Casimir bounds for Mn₁₆ as a square gyrobicupola

All 16 sites are Mn³⁺ (s = 2). H = Σ J Sᵢ·Sⱼ over 32 bonds (model values, cm⁻¹):
J = 10 on the path 1–2–…–8, 1–8, 1–9, 1–16, 2–9, 2–13, 3–10, 3–13, 4–10, 4–14, 5–11, 5–14, 6–11, 6–15, 7–12, 7–15, 8–12, 8–16, 9–10, 9–12, 10–11, 11–12, 13–14, 13–16, 14–15, 15–16
Bound E₀, the lowest of its 1.5×10¹¹ energies, by splitting H into solvable pieces.

Bounds, including those in the coupled state's steps, are rounded outwards (lower ones down, upper ones up). Gaps, the slack and its shares come from the printed numbers.

If H is a sum of pieces, E₀ is at least the sum of their lowest eigenvalues. S(A) sums the spins on the sites A, so S(A)² = Σ s(s+1) + 2Σ Sᵢ·Sⱼ. Two such spins of sizes a and b, coupled to c (written a ⊗ b → c), have S(A)·S(B) = [c(c+1) − a(a+1) − b(b+1)]/2. Images are under the 16 symmetries generated by (1 2)(3 8)(4 7)(5 6)(10 12)(13 16)(14 15) and (1 8 7 6 5 4 3 2)(9 16 12 15 11 14 10 13).

Minimizing each bond, E₀ ≥ −32×10×2×(2 + 1) = −1920. That would need S₁·S(2,8,9,16) = −4×6 = −24, below its minimum −18.

A star is a site with some of its neighbours. A linear program shares the couplings among stars:
  5 S₁·S(2,8,9,16) ≥ −5×2×(8 + 1) = −90 [8 images]
  5 S₉·S(1,2,10,12) ≥ −5×2×(8 + 1) = −90 [8 images]
Pairs in several pieces get their full J: 2×5 = 10 on 1–2, 1–9, 9–10 (and pairs equivalent by symmetry). So E₀ ≥ −8×90 − 8×90 = −1440. No weights do better: ⟨Sᵢ·Sⱼ⟩ = −4 on 1–2, 9–10; −5 on 1–9 (and images) obeys all such inequalities at this energy. But it makes S(1,2,9)² = 18 + 2×(−4 − 2×5) = −10, below its minimum 0.

Adding triangles:
  5 S(1,2,9)² ≥ 0 [8 images]
  5 S₉·S(10,12) ≥ −5×2×(4 + 1) = −50 [8 images]
Pairs in several pieces get their full J: 2×5 = 10 on 9–10 (and pairs equivalent by symmetry). Subtract the squares' s(s+1) terms, 120×6 = 720. So E₀ ≥ −8×50 − 720 = −1120. Bicliques such as S(1,12)·S(8,9) gain nothing.

S(A)², S(B)² and S(A)·S(B) commute, so mixed pieces are solvable too, bonded or not:
  −(35/79) S(1,9)·S(3,10,11,13) + (21/158) S(1,9)² + (35/158) S(3,10,11,13)² is least at 4 ⊗ 4 → 8: −(35/79)×16 + (21/158)×20 + (35/158)×20 = 0 [16 images]
  −(35/79) S(1,9)·S(3,13,15,16) + (21/158) S(1,9)² + (35/158) S(3,13,15,16)² is least at 4 ⊗ 4 → 8: −(35/79)×16 + (21/158)×20 + (35/158)×20 = 0 [16 images]
  (343/79) S₁·S(2,8,9,16) + (70/79) S(2,8,9,16)² is least at 2 ⊗ 4 → 2: (343/79)×(−10) + (70/79)×20 = −2030/79 [8 images]
  −(65/79) S(1,2)·S(9,10,12) + (39/158) S(1,2)² + (65/158) S(9,10,12)² is least at 4 ⊗ 4 → 8: −(65/79)×16 + (39/158)×20 + (65/158)×20 = 0 [8 images]
  (260/79) S₉·S(1,2,10,12) + (65/158) S(1,2,10,12)² is least at 2 ⊗ 8 → 6: (260/79)×(−18) + (65/158)×72 = −2340/79 [8 images]
  −(260/79) S₉·S₁₁ ≥ −(260/79)×2×2 = −1040/79; likewise S₁₀·S₁₂, S₁₃·S₁₅ and S₁₄·S₁₆
Pairs in several pieces get their full J: 2×343/79 + 65/79 + 39/79 = 10 on 1–2; 140/79 − 4×35/79 = 0 on 1–3; 343/79 + 260/79 + 140/79 + 3×35/79 + 2×21/79 − 35/79 − 65/79 = 10 on 1–9; 65/79 + 2×35/79 − 2×35/79 − 65/79 = 0 on 1–10; 35/79 − 35/79 = 0 on 1–11; 140/79 + 65/79 − 4×35/79 − 65/79 = 0 on 1–12; 2×260/79 + 2×65/79 + 6×35/79 − 2×35/79 = 10 on 9–10; 4×65/79 + 4×35/79 − 4×35/79 − 260/79 = 0 on 9–11; 140/79 + 2×35/79 − 6×35/79 = 0 on 9–13; 2×35/79 − 2×35/79 = 0 on 9–14 (and pairs equivalent by symmetry). Subtract the squares' s(s+1) terms, (7284/79)×6 = 43704/79. So E₀ ≥ −8×2030/79 − 8×2340/79 − 4×1040/79 − 43704/79 = −82824/79.

Any state's mean energy bounds E₀ from above. A collinear state with 4, 8, 9, 11, 13, 15 down frustrates 1–2, 1–16, 2–3, 3–10, 5–6, 5–14, 6–7, 7–12 and gives −24×40 + 8×40 = −640. In a coupled state Sᵢ acts as gᵢS(A) (projection theorem), with g = 1 at first. Joining A to B adds the energy K times the product S(A)·S(B), where K = Σ J gᵢgⱼ over the bonds between them:
  Align S(1,10,12) to 6: g = 1/3.
  Align S(4,8) to 4: g = 1/2.
  Align S(14,16) to 4: g = 1/2.
  S₂ with S₃, 2 ⊗ 2 → 2: product (6 − 6 − 6)/2 = −3, K = 10, energy −30; g scales by 1/2 and 1/2.
  S₆ with S₇, 2 ⊗ 2 → 2: product (6 − 6 − 6)/2 = −3, K = 10, energy −30; g scales by 1/2 and 1/2.
  S(1,10,12) with S₉, 6 ⊗ 2 → 4: product (20 − 42 − 6)/2 = −14, K = 3×10×(1/3) = 10, energy −140; g scales by (42 − 14)/20 = 7/5 and −2/5.
  S(1,9,10,12) with S₅, 4 ⊗ 2 → 6: product (42 − 20 − 6)/2 = 8, K = 0, energy 0; g scales by (20 + 8)/42 = 2/3 and 1/3.
  S(2,3) with S(14,16), 2 ⊗ 4 → 6: product (42 − 6 − 20)/2 = 8, K = 0, energy 0; g scales by (6 + 8)/42 = 1/3 and 2/3.
  S(2,3,14,16) with S₁₃, 6 ⊗ 2 → 4: product (20 − 42 − 6)/2 = −14, K = 2×10×(1/6) + 2×10×(1/3) = 10, energy −140; g scales by (42 − 14)/20 = 7/5 and −2/5.
  S(1,5,9,10,12) with S₁₁, 6 ⊗ 2 → 4: product (20 − 42 − 6)/2 = −14, K = 10×(1/3) + 2×10×(14/45) = 86/9, energy −1204/9; g scales by (42 − 14)/20 = 7/5 and −2/5.
  S(1,5,9,10,11,12) with S(4,8), 4 ⊗ 4 → 3: product (12 − 20 − 20)/2 = −14, K = 3×10×(98/225)×(1/2) + 10×(7/15)×(1/2) = 133/15, energy −1862/15; g scales by 1/2 and 1/2.
  S(1,4,5,8…12) with S₁₅, 3 ⊗ 2 → 5: product (30 − 12 − 6)/2 = 6, K = 0, energy 0; g scales by (12 + 6)/30 = 3/5 and 2/5.
  S(2,3,13,14,16) with S(6,7), 4 ⊗ 2 → 6: product (42 − 20 − 6)/2 = 8, K = 0, energy 0; g scales by (20 + 8)/42 = 2/3 and 1/3.
  S(1,4,5,8…12,15) with S(2,3,6,7,13,14,16), 5 ⊗ 6 → 1: product (2 − 30 − 42)/2 = −35, K > 6.5643, energy < −229.75.
So E₀ ≤ −2×30 − 2×140 − 1204/9 − 1862/15 − 229.75 < −827.66, with S = 1.

method | certified E₀ | relative gap to −916.95
32 bonds | ≥ −1920.00 | 109%
+ 176 stars | ≥ −1440.00 | 57%
+ 8 triangles | ≥ −1120.00 | 22%
+ 10 bicliques | ≥ −1120.00 | 22%
60 pieces as above | ≥ −1048.41 | 14%
best mixed pieces found on pairs, ≤ 6 connected sites, stars or bicliques (0.1 s) | ≥ −1043.02 | 14%
SDP, ⟨O†O⟩ ≥ 0 for O linear in the spins (12 moments, <0.1 s) | ≥ −1200.01 | 31%
SDP, O quadratic (518 moments, 1 s) | ≥ −960.52 | 4.8%
collinear | ≤ −640.00 | 30%
coupled | ≤ −827.66 | 9.7%
matrix-product state (80 multiplets kept, S = 0, 8 s) | ≤ −916.95 | 0

Uncertified ⟨Sᵢ·Sⱼ⟩, averaged over images, in the matrix-product state (coupled state in brackets): −2.44 (−1.94) on 1–2, −2.33 (−1.95) on 1–9, −4.35 (−4.51) on 9–10. The last split's slack, −916.95 + 1048.41 = 131.46, divides among its pieces by how far their means in that state (from unrounded correlations) exceed their minima:
piece | mean | minimum | share with images
(343/79) S₁·S(2,8,9,16) + (70/79) S(2,8,9,16)² | −21.9 | −2030/79 | 23%
−(35/79) S(1,9)·S(3,10,11,13) + (21/158) S(1,9)² + (35/158) S(3,10,11,13)² | 1.73 | 0 | 21%
−(35/79) S(1,9)·S(3,13,15,16) + (21/158) S(1,9)² + (35/158) S(3,13,15,16)² | 1.65 | 0 | 20%
−(65/79) S(1,2)·S(9,10,12) + (39/158) S(1,2)² + (65/158) S(9,10,12)² | 2.9 | 0 | 18%
(260/79) S₉·S(1,2,10,12) + (65/158) S(1,2,10,12)² | −27.1 | −2340/79 | 15%
−(260/79) S₉·S₁₁ | −12.1 | −1040/79 | 3%